Bazley's bounds for two particles in a three-dimensional trap, with Lorentzian repulsion

Two particles in ℝ³ have H = ½(p₁² + p₂² + r₁² + r₂²) + V in oscillator units, with V = 20/(0.25 + r²) at distance r. E is the lowest level with relative angular momentum 1 (as for polarized fermions) and an unexcited centre of mass.

Bounds are rounded outwards (lower ones down, upper ones up). Gaps come from the printed numbers.

Write the state as f(r) times the free r exp(−r²/4). On f, H = 4 + K + V, and means ⟨…⟩ have the weight r⁴ exp(−r²/2). Here Krᵏ = k rᵏ − k(k + 3) rᵏ⁻², so Kr² = −10 + 2r² and Kr⁴ = −28r² + 4r⁴. ⟨Krᵏ⟩ = 0 gives ⟨r²⟩ = 5, ⟨r⁴⟩ = 35, ⟨r⁶⟩ = 315, ⟨r⁸⟩ = 3465 and ⟨r¹⁰⟩ = 45045.

K has eigenfunctions f₀ = 1, f₁ = 1 − (1/5)r² and f₂ = 1 − (2/5)r² + (1/35)r⁴, at 0, 2 and 4, and ⟨f₁²⟩ = ⟨1 − (2/5)r² + (1/25)r⁴⟩ = 1 − 2 + 7/5 = 2/5 and ⟨f₂²⟩ = ⟨1 − (4/5)r² + (38/175)r⁴ − (4/175)r⁶ + (1/1225)r⁸⟩ = 1 − 4 + 38/5 − 36/5 + 99/35 = 8/35. If P projects on the first n, Schwarz's inequality gives Bazley's V ≥ P(PV⁻¹P)⁻¹P. K plus this smaller operator is an n × n matrix with all other levels untouched, so its levels are lower bounds. V⁻¹ = (0.25 + r²)/20 needs
⟨f₀|0.25 + r²|f₀⟩ = ⟨1/4 + r²⟩ = 1/4 + 5 = 21/4
⟨f₀|0.25 + r²|f₁⟩ = ⟨1/4 + (19/20)r² − (1/5)r⁴⟩ = 1/4 + 19/4 − 7 = −2
⟨f₁|0.25 + r²|f₁⟩ = ⟨1/4 + (9/10)r² − (39/100)r⁴ + (1/25)r⁶⟩ = 1/4 + 9/2 − 273/20 + 63/5 = 37/10
⟨f₀|0.25 + r²|f₂⟩ = ⟨1/4 + (9/10)r² − (11/28)r⁴ + (1/35)r⁶⟩ = 1/4 + 9/2 − 55/4 + 9 = 0
⟨f₁|0.25 + r²|f₂⟩ = ⟨1/4 + (17/20)r² − (401/700)r⁴ + (3/28)r⁶ − (1/175)r⁸⟩ = 1/4 + 17/4 − 401/20 + 135/4 − 99/5 = −8/5
⟨f₂|0.25 + r²|f₂⟩ = ⟨1/4 + (4/5)r² − (261/350)r⁴ + (37/175)r⁶ − (111/4900)r⁸ + (1/1225)r¹⁰⟩ = 106/35.
Normalized, V⁻¹ ≈ [[0.2625, −0.1581, 0], [−0.1581, 0.4625, −0.2646], [0, −0.2646, 0.6625]], which is inverted before rounding.
n = 1 gives the level 20/(21/4) ≈ 3.810, but f₁ stays at 2, so only E − 4 ≥ 2.
For n = 2, inverting and adding K gives [[4.797, 1.640], [1.640, 4.723]], with lowest eigenvalue 4.76 − √(0.037² + 1.640²) ≈ 3.120 < 4, so E − 4 ≥ 3.119.
For n = 3, inverting and adding K gives [[5.1964, 2.3025, 0.9195], [2.3025, 5.8226, 1.5266], [0.9195, 1.5266, 6.1191]], with lowest eigenvalue 3.144 < 6, so E − 4 ≥ 3.143.

Rayleigh–Ritz in the same functions gives upper bounds. Here are the bounds on E − 4, with gaps relative to V's shift of this level, about 3.15.
n | lower | upper | gap
1 | 2.000 | 5.731 | 118%
2 | 3.119 | 3.229 | 3.5%
4 | 3.14549 | 3.14622 | 0.023%
8 | 3.145884 | 3.145901 | 0.00054%
16 | 3.14589504 | 3.14589540 | 1.1×10⁻⁵%
32 | 3.1458953098 | 3.1458953156 | 1.8×10⁻⁷%
Altogether 7.1458953098 ≤ E ≤ 7.1458953156.